How many s, p, d, f and g electrons does the thallium atom have?

The thallium atom has 81 electrons and a fixed nucleus, with H = Σᵢ(−½∇ᵢ² − 81/rᵢ) + W (continuum, nonrelativistic, atomic units), where W sums 1/rᵢⱼ over 3240 pairs. Let n count the electrons with orbital angular momentum l. Bound ⟨n⟩ in an exact ground state, of energy E.

Bounds are rounded outwards (lower ones down, upper ones up). The gap and percentages come from the printed numbers.

The Hartree–Fock determinant [Xe] 4f¹⁴ 5d¹⁰ 6s² 6p ²P° gives E ≤ −18961. So for any number t, a lower bound L on H + tn gives, in the ground state, t⟨n⟩ ≥ L − E ≥ L + 18961. Smearing the 81 electrons to Gaussians of width s lowers their repulsion, and their difference from a screening charge (charges q shaped like exp(−r²/a²)) has a positive Coulomb energy. Dropping that square gives Onsager's inequality W ≥ Σᵢu(rᵢ) − D, with u(r) = maxₛ[Σq erf(r/√(a² + s²))/r − 1/(√(2π)s)] and D = ΣΣqq′/√(π(a² + a′²)). That leaves independent electrons, whose lowest levels we add up. At t = 0, (q, a) = (3.9, 0.027), (15.5, 0.1), (35.7, 0.32), (24.6, 0.99) gives D ≤ 7520.26 (the unrounded sum of self-energies near 225, 958, 1589, 244 and cross terms near 659, 489, 109, 1862, 432, 952). At a few radii, with one term for each Gaussian and the smeared electron's self-energy last, adding the terms as rounded:

r | best s | u(r) | screened charge 81 − ru
0.01 | 0.014 | 140 + 173 + 126 + 28 − 28 = 439 | 76.6
0.03 | 0.018 | 105 + 167 + 125 + 28 − 22 = 403 | 68.9
0.1 | 0.038 | 38.9 + 126.1 + 121.1 + 27.9 − 10.5 = 303.5 | 50.7
0.3 | 0.089 | 13.0 + 51.6 + 95.0 + 27.1 − 4.5 = 182.2 | 26.3
1 | 0.31 | 3.90 + 15.50 + 35.65 + 20.35 − 1.29 = 74.11 | 6.9
3 | 1.2 | 1.30 + 5.16 + 11.89 + 8.15 − 0.33 = 26.17 | 2.5
10 | 4.3 | 0.390 + 1.548 + 3.566 + 2.457 − 0.093 = 7.868 | 2.3

Lower bounds on the filled levels of −½∇² − 81/r + u are 1s² −2857.31, 2s² −484.58, 2p⁶ −468.08, 3s² −116.60, 3p⁶ −108.39, 3d¹⁰ −92.67, 4s² −26.33, 4p⁶ −22.67, 4d¹⁰ −15.80, 4f¹⁴ −6.45, 5s² −4.63, 5p⁶ −3.36, 5d¹⁰ −1.29, 6s² −0.75, 6p −0.53, so E ≥ −11783.83 − 7520.26 ≥ −19305. That gap, 344 or 1.8% of the upper bound's size, gets divided by t, so t can't be small, while a large t distorts the atom.

The term tn shifts every level of one l by t, so t > 0 bounds the count from below and t < 0 from above. Each time the screening is refitted and the levels are refilled. An l that the determinant leaves empty is only lowered. The table has the best t tried from a round series, and, if that gives information, a smaller and a larger one.

l | t | L | count
s | 200 | −18199 | ≥ 3.8
s | 500 | −17004 | ≥ 3.9
s | 1000 | −16001 | ≥ 2.9
s | −15 | −19644 | ≤ 45.6
s | −30 | −20129 | ≤ 39.0
s | −70 | −21905 | ≤ 42.1
p | 50 | −18525 | ≥ 8.7
p | 100 | −17925 | ≥ 10.3
p | 200 | −17202 | ≥ 8.7
p | −15 | −19857 | ≤ 59.8
p | −30 | −20567 | ≤ 53.6
p | −70 | −22913 | ≤ 56.5
d | 50 | −18584 | ≥ 7.5
d | 100 | −18084 | ≥ 8.7
d | 200 | −17907 | ≥ 5.2
d | −20 | −20137 | ≤ 58.8
d | −50 | −21802 | ≤ 56.9
d | −100 | −24943 | ≤ 59.9
f | 3000 | −19137 | ≥ −0.1 (no information)
f | −15 | −19763 | ≤ 53.5
f | −30 | −20347 | ≤ 46.2
f | −70 | −22386 | ≤ 49.0
g | −15 | −19525 | ≤ 37.6
g | −30 | −19997 | ≤ 34.6
g | −70 | −21858 | ≤ 41.4

With the p levels raised by 100, (q, a) = (3.7, 0.026), (14.7, 0.097), (31.3, 0.29), (29, 1) gives D ≤ 7123.31 and, per electron, the lower bounds 1s² −2864.52, 2s² −491.79, 2p⁶ −375.43, 3s² −123.24, 3d¹⁰ −99.45, 4s² −31.89, 4d¹⁰ −21.33, 3p⁶ −15.09, 4f¹⁴ −11.99, 5s² −7.31, 5d¹⁰ −3.36, 6s² −1.45, 5f¹³ −0.65, so H + tn ≥ −10801.23 − 7123.31 ≥ −17925. Compared with t = 0, the filling has 13 more in 5f, with 6 fewer in 4p, 6 fewer in 5p and 1 fewer in 6p. Hence the p count is ≥ (−17925 + 18961)/100 ≥ 10.3.

With the d levels raised by 100, (q, a) = (4.4, 0.028), (16, 0.11), (28.6, 0.3), (30.7, 1.1) gives D ≤ 6929.73 and, per electron, the lower bounds 1s² −2869.00, 2s² −496.78, 2p⁶ −480.45, 3s² −126.76, 3p⁶ −118.63, 4s² −34.53, 4p⁶ −30.86, 4f¹⁴ −14.67, 5s² −8.42, 5p⁶ −6.91, 3d¹⁰ −3.28, 6s² −1.34, 5f¹⁴ −1.04, 6p⁶ −0.93, 7s −0.41, so H + tn ≥ −11153.49 − 6929.73 ≥ −18084. Compared with t = 0, the filling has 14 more in 5f, 5 more in 6p and 1 more in 7s, with 10 fewer in 4d and 10 fewer in 5d. Hence the d count is ≥ (−18084 + 18961)/100 ≥ 8.7.

With the g levels lowered by 30, (q, a) = (4.5, 0.03), (18.4, 0.11), (32.5, 0.41), (23.6, 1.9) gives D ≤ 6218.08 and, per electron, the lower bounds 1s² −2883.34, 2s² −509.50, 2p⁶ −492.79, 3s² −140.87, 3p⁶ −132.78, 3d¹⁰ −117.37, 4s² −44.25, 4p⁶ −40.61, 4d¹⁰ −33.93, 5g¹⁸ −33.15, 6g¹⁷ −30.32, so H + tn ≥ −13778.14 − 6218.08 ≥ −19997. Compared with t = 0, the filling has 18 more in 5g and 17 more in 6g, with 14 fewer in 4f, 2 fewer in 5s, 6 fewer in 5p, 10 fewer in 5d, 2 fewer in 6s and 1 fewer in 6p. Hence the g count is ≤ (−19997 + 18961)/(−30) ≤ 34.6.

Taking the best rows, and that each count lies between 0 and 81:

l | determinant | certified
s | 2 + 2 + 2 + 2 + 2 + 2 | 3.9 to 39.0
p | 6 + 6 + 6 + 6 + 1 | 10.3 to 53.6
d | 10 + 10 + 10 | 8.7 to 56.9
f | 14 | 0.0 to 46.2
g | 0 | 0.0 to 34.6

The lower bounds account for 22.9 of the 81 electrons, or 28%. The table shows a positive mean count for s, p and d, and leaves that open for f and g.